Two protons and eight neutrons in the 0g9/2 shell with a Gaussian force: bounds on the lowest I = 2, T = 3 level

Two protons and eight neutrons occupy one j = 9/2 orbit, a finite basis of 20 states, as in the simplest model of ⁹⁰Mo on a ⁸⁰Zr core. In MeV,
H = −2 n₀ − 0.87 n₁ − 1.09 n₂ − 1.2 n₃ − 0.3 n₄ − 1.33 n₅ + 0.16 n₆ − 1.68 n₇ + 0.68 n₈ − 4.2 n₉,
where n_J counts the pairs of angular momentum J = 0, …, 9 (isospin 1 for even J, 0 for odd). The pair energies come, scaled and rounded, from an attraction ∝ exp(−r²/μ²) in even partial waves, and a repulsion half as strong in odd ones, with μ = 1.5 in units of the oscillator length. Bound E, the lowest of the eleven levels with total spin I = 2 and isospin T = 3.

Bounds are rounded outwards (lower ones down, upper ones up), and the certificate's collected terms down. Gaps and percentages come from the printed numbers.

⟨H⟩ depends only on the mean n_J ≥ 0, so minimizing it under any conditions that every state obeys bounds E from below. There are 10·9/2 = 45 pairs, so E ≥ 45·(−4.2) = −189. Written as a sum over pairs, T² fixes Y = n₀ + n₂ + n₄ + n₆ + n₈ at T(T + 1)/2 + 3·10·8/8 = 36. Likewise I² fixes X = 2 n₁ + 6 n₂ + 12 n₃ + 20 n₄ + 30 n₅ + 42 n₆ + 56 n₇ + 72 n₈ + 90 n₉ at I(I + 1) + 10·8·j(j + 1) = 6 + 1980 = 1986. These sum rules give −66.03, at n₀ = 59/3, n₈ = 49/3 and n₉ = 9.

The square of the rank-k multipole operator (k = 2, …, 9) can't be negative. Recoupled into pairs, it is G_k = 10 + 2 Σ R_k(J) n_J ≥ 0, with R_k(J) = −10(−1)^J{9/2 9/2 J; 9/2 9/2 k} (a 6j symbol). The isovector one (k ≥ 1) is G′_k = 30 + 2 (Σ_(J even) − 3 Σ_(J odd)) R_k(J) n_J ≥ 0. The SO(5) quasi-spin Casimir gives n₀ = [(10 − v)(16 − v)/4 + t(t + 1) − 12]/10 at seniority v and reduced isospin t. State counting allows (v, t) = (2, 1), (4, 2), (4, 1) and (4, 0), with n₀ = 9/5, 6/5, 4/5 and 3/5, so 3/5 ≤ n₀ ≤ 9/5.

Of these 19 inequalities the minimum violates ten. Each step imposes the violated one that raises the bound most. Only the closest runners-up are named, and bounds come from the unrounded minima.
1. G₉ = 10 − (92378 n₀ − 75582 n₁ + 50388 n₂ − 27132 n₃ + 11628 n₄ − 3876 n₅ + 969 n₆ − 171 n₇ + 19 n₈ − n₉)/46189 is −29.3 there. Imposing G₉ ≥ 0 gives E ≥ −43.84, at n₀ ≈ 3.72, n₄ ≈ 8.17, n₆ ≈ 24.11 and n₉ = 9. In its place, G′₁ (which was −39) would give −48.07, G′₃ (which was −41) would give −52.21 and G₃ (which was −40) would give −52.59.
2. G′₁ = 30 − (198 n₀ − 570 n₁ + 174 n₂ − 450 n₃ + 118 n₄ − 234 n₅ + 30 n₆ + 78 n₇ − 90 n₈ + 486 n₉)/99 is −38.7 there. Imposing G′₁ ≥ 0 gives E ≥ −34.67, at n₀ ≈ 6.99, n₁ = 87/32, n₆ ≈ 22.45, n₈ ≈ 6.56 and n₉ = 201/32. In its place, G′₂ (which was −15) would give −42.66, G₇ (which was −16) would give −43.26 and n₀ ≤ 9/5 would give −43.50.
3. Imposing n₀ ≤ 9/5 gives E ≥ −33.31, at n₀ = 9/5, n₁ = 87/32, n₂ ≈ 9.68, n₆ ≈ 13.61, n₈ ≈ 10.91 and n₉ = 201/32. In its place, G₅ (which was −14) would give −33.47.
4. G₃ = 10 − (6006 n₀ + 4550 n₁ + 2093 n₂ − 555 n₃ − 2429 n₄ − 2709 n₅ − 1120 n₆ + 1568 n₇ + 2940 n₈ − 1764 n₉)/3003 is −6.38 there. Imposing G₃ ≥ 0 gives E ≥ −32.33, at n₀ = 9/5, n₁ ≈ 1.18, n₂ ≈ 8.25, n₃ ≈ 1.73, n₆ ≈ 16.76, n₈ ≈ 9.19 and n₉ ≈ 6.08. In its place, G′₂ (which was −5.8) would give −32.95.
5. G′₂ = 30 + (66 n₀ − 174 n₁ + 43 n₂ − 69 n₃ + n₄ + 57 n₅ − 32 n₆ + 96 n₇ − 12 n₈ − 108 n₉)/33 is −5.0 there. Imposing G′₂ ≥ 0 gives E ≥ −32.02, at n₀ = 9/5, n₁ ≈ 1.184, n₂ ≈ 6.994, n₃ ≈ 1.732, n₄ ≈ 6.080, n₆ ≈ 8.978, n₈ ≈ 12.147 and n₉ ≈ 6.084. In its place, G₆ (which was −10) would give −32.06.
Now all 19 hold. For a certificate, subtract the conditions with rounded multipliers, collect terms, and give all 45 pairs the lowest coefficient:
H ≥ H − 0.3997 G₉ − 0.3567 G′₁ − 0.2654 (9/5 − n₀) − 0.1455 G₃ − 0.06119 G′₂ − 2.998 (Y − 36) − 0.007967 (X − 1986)
≥ 105.2840 − 3.0512 n₀ − 3.0507 n₁ − 3.0512 n₂ − 3.0508 n₃ − 3.0512 n₄ − 2.6827 n₅ − 3.0511 n₆ − 1.9487 n₇ − 3.0511 n₈ − 3.0512 n₉
≥ 105.2840 − 45·3.0512 ≥ −32.02.
Leaving out one group at a time, the linear program falls to −40.36 without the G′_k, to −35.75 without the odd-rank G_k and to −32.26 without seniority, and can spare the even-rank G_k.

Trial states in this sector bound E from above. One of greatest G₂, with n_J ≈ 1.60, 0.59, 5.00, 1.48, 7.37, 1.51, 9.03, 1.72, 13.01, 3.69, gives E ≤ −23.25. The best I = 2, T = 3 vector in 136 determinants (50 ms), with n_J ≈ 1.71, 0.60, 5.01, 1.40, 7.09, 1.54, 9.24, 1.81, 12.94, 3.65, gives E ≤ −23.35. The best vector's excess of 8.67 MeV over −32.02 comes from the certificate's terms (multiplier times value in the unrounded state), led by 0.3567·12.4 for G′₁ (51%), 1.1025·1.81 for n₇ (23%), 0.06119·16.4 for G′₂ (12%), 0.3685·1.54 for n₅ (7%) and 0.3997·1.07 for G₉ (5%).

For O of the form a†a†a† (T1) or a†a†a (T2), the three-body terms of O†O + OO† ≥ 0 cancel, which leaves 49 matrix conditions on the n_J, of size ≤ 10. Step 5 violates 21, above all T2 at rank 5/2 and isospin 1/2. That one implies 42 n₀ − 68 n₁ + 20 n₂ − 34 n₃ + 33 n₄ + 80 n₅ − 18 n₆ + 94 n₇ − 11 n₈ − 38 n₉ ≥ 0, where step 5 has −250, and this cut alone gives −31.39. With all 49, a minimum (uncertified) has n_J ≈ 1.71, 0.73, 5.69, 1.58, 6.77, 1.09, 8.94, 1.32, 12.90, 4.28.
conditions | E ≥ | gap | time
sum rules | −66.03 | 897% | <1 ms
linear program | −32.02 | 182% | 3 ms
+ T1 | −28.65 | 111% | 30 ms
+ T2 | −25.63 | 48% | 90 ms
Gaps to the upper bound are shares of the 4.76 MeV of binding below −18.59, the mean energy of all T = 3 states. So −25.63 ≤ E ≤ −23.35 MeV, with the lower bound from the T2 row, whose own certificate isn't printed.

Nearby spins have these numbers of levels, two lower bounds and upper bound.
I | levels | linear program | + T1, T2 | E ≤
0 | 4 | −32.31 | −25.67 | −23.98
1 | 3 | −31.64 | −24.95 | −21.65
2 | 11 | −32.02 | −25.63 | −23.35
3 | 9 | −31.74 | −25.42 | −22.27
4 | 15 | −31.91 | −25.49 | −22.63
5 | 12 | −31.59 | −25.29 | −21.54
6 | 16 | −31.73 | −25.22 | −21.99
7 | 12 | −31.37 | −24.95 | −20.89
The lowest T = 3 level lies at or below −23.98. Run on all 17 possible spins, listed or not, the linear program excludes none. Adding T1 and T2 leaves I ≤ 10, the least bound among the rest being −23.51 at I = 12.